Lehmann's bounds on three ³B₂ levels of He₂H₃⁵⁺ (flat bow tie, R = 1.5 bohr)

Two electrons move in the continuum around fixed nuclei: the equilateral triangles H(1)–He(1)–He(2) and H(1)–H(2)–H(3), of side R, point in opposite directions from H(1), in one plane, with He(1) on the same side as H(2), where R = 1.5. In atomic units Ĥ = h₁ + h₂ + 1/r₁₂, with h = −∇²/2 − 1/r_H(1) − 2/r_He(1) − 2/r_He(2) − 1/r_H(2) − 1/r_H(3). Energies omit the nuclear repulsion, 3·1/1.5 + 2·2/1.5 + 4/1.5 + 2·2/2.598 + 2·2/3 ≈ 10.206. The point group is C2v, with H(1) at (0, 0, −0.37), He(1) at (0, 0.75, 0.93) and H(2) at (0, 0.75, −1.67) and the others placed by symmetry. In the sector ³B₂ (transforming like y), the levels are E₀ ≤ E₁ ≤ …, with each multiplet counted once. Enclose the lowest few together.

Energy bounds are rounded outwards (lower ones and ρ down, upper ones up), and certified gaps are rounded up. Heights above E₀ and their percentages come from the printed bounds.

The states of h below −1.19 are counted by the eigenvalues above 1 of its Birman–Schwinger kernel. Expanding that in 1925 Sturmians, with a bound on the rest, shows that eigenvalue number 28 is at most 0.983, so there are only 27: 12×a₁ + 6×b₂ + 6×b₁ + 3×a₂. Gaussian orbitals |i⟩ approximate those, and 3×b₂ + 3×a₁ + b₁ + a₂ more allow for correlation. Bounds on their residuals prove h ≥ Σ eᵢ|i⟩⟨i| − 1.19(1 − P), where P projects on all 35. These are the main ones used below, with their radius about the centre of charge, their mean inverse distance from each kind of centre (which shows where they sit) and their e:

orbital | √⟨r²⟩ | ⟨1/r_H(1)⟩ | ⟨1/r_He(1)⟩ | ⟨1/r_H(2)⟩ | e
1a₁ | 1.21 | 0.85 | 1.32 | 0.40 | −5.161
1b₂ | 1.42 | 0.67 | 1.44 | 0.37 | −4.181
2a₁ | 1.39 | 1.24 | 0.66 | 0.77 | −3.843
3a₁ | 1.9 | 0.84 | 0.56 | 0.82 | −2.864
2b₂ | 1.9 | 0.68 | 0.50 | 0.79 | −2.677
3b₂ | 2.8 | 0.41 | 0.54 | 0.35 | −1.899
4b₂ | 2.4 | 0.54 | 0.52 | 0.59 | −1.846
5b₂ | 3.5 | 0.38 | 0.35 | 0.38 | −1.461

Without repulsion a configuration has its bare energy, the sum of its e. A state with an electron outside P is only known to lie above −5.161 − 1.19 = −6.351, a ceiling on every bound from these orbitals. Bazley's projection restores part of the repulsion: by Cauchy–Schwarz, 1/r₁₂ is at least the operator that is (Q r₁₂ Q)⁻¹ on a set Q of configurations and 0 elsewhere, so that replacement lowers every level.

Alone in Q, a configuration is lifted by 1/⟨r₁₂⟩, which is less than its true ⟨1/r₁₂⟩, while the others stay at their bare energies. The lowest few are:

sector | configuration | bare | ⟨r₁₂⟩ | bare + 1/⟨r₁₂⟩ | ⟨1/r₁₂⟩
³B₂ | 1a₁ 1b₂ | −5.161 − 4.181 = −9.342 | 1.695 | −8.75 | 0.664
³B₂ | 1b₂ 2a₁ | −4.181 − 3.843 = −8.024 | 2.076 | −7.54 | 0.552
³B₂ | 1a₁ 2b₂ | −5.161 − 2.677 = −7.838 | 2.411 | −7.42 | 0.476
³B₂ | 1a₁ 3b₂ | −5.161 − 1.899 = −7.060 | 2.660 | −6.68 | 0.444
³B₂ | 1b₂ 3a₁ | −4.181 − 2.864 = −7.045 | 2.449 | −6.64 | 0.502
³B₂ | 1a₁ 4b₂ | −5.161 − 1.846 = −7.007 | 2.519 | −6.61 | 0.488
³B₂ | 1a₁ 5b₂ | −5.161 − 1.461 = −6.622 | 3.604 | −6.34 | 0.330

That projection supplies a ρ ≤ Eₙ. Take the lowest n Ritz functions ψ of K correlated Gaussians, with upper bounds λ and residuals r = (Ĥ − λ)ψ. If their matrix of (Ĥ − x)(Ĥ − ρ) has k negative eigenvalues, then at least k levels lie between x and ρ, so Eₙ₋ₖ > x. That is Lehmann's bound. Even with half its kinetic energy, h is certified to stay above −7.9. So with T the electrons' kinetic energy and any s > 0, Ĥ + c ≥ (T + s)/2 for c = 15.8 + s/2. Dividing the product by Ĥ + c gives a weighted bound, in which (ρ + c)μ takes the place of ‖r‖² when x is near λ, for a certified μ ≥ 2⟨r|(T + s)⁻¹|r⟩. For comparison, "one by one" estimates the gap from applying that to single functions from the top down, each taking as its ρ the better of the result for the level above and Bazley's bound on it.

³B₂ has 15·9 (a₁⊗b₂) + 7·4 (b₁⊗a₂) = 163 configurations. With Q made from the lowest orbitals:

orbitals | size of Q | E₀ ≥ | E₁ ≥ | E₂ ≥ | E₃ ≥
2 | 1 | −8.753 | −8.024 | −7.838 | −7.060
3 | 2 | −8.752 | −7.838 | −7.542 | −7.060
6 | 6 | −8.749 | −7.531 | −7.413 | −7.060
9 | 10 | −8.736 | −7.528 | −7.411 | −7.060
13 | 26 | −8.729 | −7.521 | −7.402 | −6.677
27 | 90 | −8.723 | −7.518 | −7.395 | −6.674
31 | 135 | −8.706 | −7.510 | −7.388 | −6.655
35 | 163 | −8.704 | −7.509 | −7.387 | −6.654

Take n = 3, ρ = −6.654, s = 5 and c = 18.3. In brackets is each Ritz value's gap to its weighted lower bound, with both rounded outwards:

K | λ₀ | λ₁ | λ₂ | seconds
6 | −8.573 (1.693) | −7.294 (2.774) | −7.201 (2.298) | 0.5
12 | −8.645 (0.561) | −7.430 (1.585) | −7.280 (1.265) | 1.0
24 | −8.674 (0.122) | −7.472 (0.523) | −7.343 (0.564) | 2.1
48 | −8.683 (0.037) | −7.487 (0.118) | −7.365 (0.158) | 6.7
96 | −8.6861 (0.0053) | −7.491 (0.029) | −7.370 (0.034) | 20
192 | −8.68645 (0.00087) | −7.4921 (0.0038) | −7.3716 (0.0055) | 75

At K = 192, the certified gaps compare with the estimates from the matrix's diagonal alone:

level | ‖r‖²/(ρ − λ) | unweighted gap | μ(ρ + c)/(ρ − λ) | weighted gap | one by one
E₀ | 0.438/2.03245 ≈ 0.22 | 0.22 | 0.000151·11.646/2.03245 ≈ 0.00087 | 0.00087 | 0.0014
E₁ | 0.370/0.8381 ≈ 0.44 | 0.48 | 0.000266·11.646/0.8381 ≈ 0.0037 | 0.0038 | 0.025
E₂ | 0.410/0.7176 ≈ 0.57 | 0.54 | 0.000333·11.646/0.7176 ≈ 0.0054 | 0.0055 | 0.0054

level | leading configurations (uncertified) | best enclosure | height above E₀
E₀ | 1a₁ 1b₂ 99% | [−8.68732, −8.68645] | —
E₁ | 1b₂ 2a₁ 94% | [−7.4959, −7.4921] | [1.19055, 1.19522] (±0.20%)
E₂ | 1a₁ 2b₂ 94% | [−7.3771, −7.3716] | [1.30935, 1.31572] (±0.24%)